Temple's inequality by Wick ordering in two dimensions

(a) A particle in two dimensions has H = −∇² + V with V = x⁴/10 + x²y²/2 + y⁴/4 − xy²/2 + y² (ħ²/2m = 1). E₀ is its lowest energy. Enclose E₀ from the mean and variance of H in a Gaussian.
(b) As in (a), with V = x⁴/10 + x²y²/2 + y⁴/4 − xy²/2 + 4y².

Bounds are rounded outwards (lower ones down, upper ones up), and energy variances are rounded up. Gaps and percentages come from the rounded numbers as printed.

(a) The ground state is unchanged by every reversal of coordinates that keeps V; let E₁ be the next such level. With V₀ = 9x²/16 + 25y²/16,
  V − V₀ = (1/10)(x² + 5y²/4 − 45/16)² + (3/32)(y² − 7/12)² + (1/4)(xy − y)² − 79/96
V₀'s first such excited state is the one that grows as x times its Gaussian, at 3/4 + 5/4 + 3/2 = 7/2, so E₁ ≥ 7/2 − 79/96 > 13/5 = ρ. If E₁ ≥ ρ, then (H − E₀)(H − ρ) ≥ 0, so a state of mean energy η < ρ and variance σ² gives Temple's bounds η − σ²/(ρ − η) ≤ E₀ ≤ η.

If a Gaussian φ² gives x the variance α, the Wick powers :x²: = x² − α, :x³: = x³ − 3αx and :x⁴: = x⁴ − 6αx² + 3α² are orthogonal, with ⟨(:xⁿ:)²⟩ = n!αⁿ. Mixed powers are their products. In them, the constant term of Hφ/φ is η and the rest gives σ².

Take φ = e^(−x²/2 − y²/2), with variances (1/2, 1/2). Then
  Hφ/φ = x⁴/10 + x²y²/2 + y⁴/4 − xy²/2 − x² + 2
    = (1/10):x⁴: + (1/2):x²y²: + (1/4):y⁴: − (1/2):xy²: − (9/20):x²: + :y²: − (1/4):x: + 151/80
  σ² = (1/10)²(3/2) + (1/2)²(1/4) + (1/4)²(3/2) + (1/2)²(1/4) + (9/20)²(1/2) + (1/2) + (1/4)²(1/2) ≤ 0.867
with 58% of that from :y²:. So η = 151/80 and E₀ ≥ 151/80 − 0.867/(13/5 − 151/80) = 5097/7600 > 0.670.

Take φ = e^(−3x²/8 − 3y²/4), with variances (2/3, 1/3). Then
  Hφ/φ = x⁴/10 + x²y²/2 + y⁴/4 − xy²/2 − 9x²/16 − 5y²/4 + 9/4
    = (1/10):x⁴: + (1/2):x²y²: + (1/4):y⁴: − (1/2):xy²: + (1/240):x²: − (5/12):y²: − (1/6):x: + 643/360
  σ² = (1/10)²(128/27) + (1/2)²(16/81) + (1/4)²(8/27) + (1/2)²(4/27) + (1/240)²(8/9) + (5/12)²(2/9) + (1/6)²(2/3) ≤ 0.21
with 24% of that from :x²y²:. So η = 643/360 and E₀ ≥ 643/360 − 0.21/(13/5 − 643/360) > 1.528.

So 1.528 ≤ E₀ ≤ 1.787, a gap of 15% of the zero-point energy. Numerically (uncertified) E₀ ≈ 1.7488. On the same scale the lower bounds 0.670 and 1.528 miss it by 62% and 13%, and the upper bounds 1.888 and 1.787 by 8.0% and 2.2%.

(b) With V₀ = 4x²/9 + 4y²,
  V − V₀ = (1/10)(x² + 5y²/6 − 20/9)² + (13/72)(y² + 4/39)² + (1/3)(xy − 3y/4)² + 7y²/48 − 58/117
V₀'s first such excited state is the one that grows as x times its Gaussian, at 2/3 + 2 + 4/3 = 4, so E₁ ≥ 4 − 58/117 > 7/2 = ρ.

Take φ = e^(−x²/2 − y²), with variances (1/2, 1/4). Then
  Hφ/φ = x⁴/10 + x²y²/2 + y⁴/4 − xy²/2 − x² + 3
    = (1/10):x⁴: + (1/2):x²y²: + (1/4):y⁴: − (1/2):xy²: − (23/40):x²: + (5/8):y²: − (1/8):x: + 859/320
  σ² = (1/10)²(3/2) + (1/2)²(1/16) + (1/4)²(3/32) + (1/2)²(1/16) + (23/40)²(1/2) + (5/8)²(1/8) + (1/8)²(1/2) ≤ 0.275
with 60% of that from :x²:. So η = 859/320 and E₀ ≥ 859/320 − 0.275/(7/2 − 859/320) > 2.347.

Take φ = e^(−3x²/8 − 9y²/8), with variances (2/3, 2/9). Then
  Hφ/φ = x⁴/10 + x²y²/2 + y⁴/4 − xy²/2 − 9x²/16 − 17y²/16 + 3
    = (1/10):x⁴: + (1/2):x²y²: + (1/4):y⁴: − (1/2):xy²: − (37/720):x²: − (19/48):y²: − (1/9):x: + 79/30
  σ² = (1/10)²(128/27) + (1/2)²(64/729) + (1/4)²(128/2187) + (1/2)²(16/243) + (37/720)²(8/9) + (19/48)²(8/81) + (1/9)²(2/3) ≤ 0.116
with 41% of that from :x⁴:. So η = 79/30 and E₀ ≥ 79/30 − 0.116/(7/2 − 79/30) = 2437/975 > 2.499.

So 2.499 ≤ E₀ ≤ 2.634, a gap of 5.2% of the zero-point energy. Numerically (uncertified) E₀ ≈ 2.6144. On the same scale the lower bounds 2.347 and 2.499 miss it by 10% and 4.4%, and the upper bounds 2.685 and 2.634 by 2.7% and 0.75%.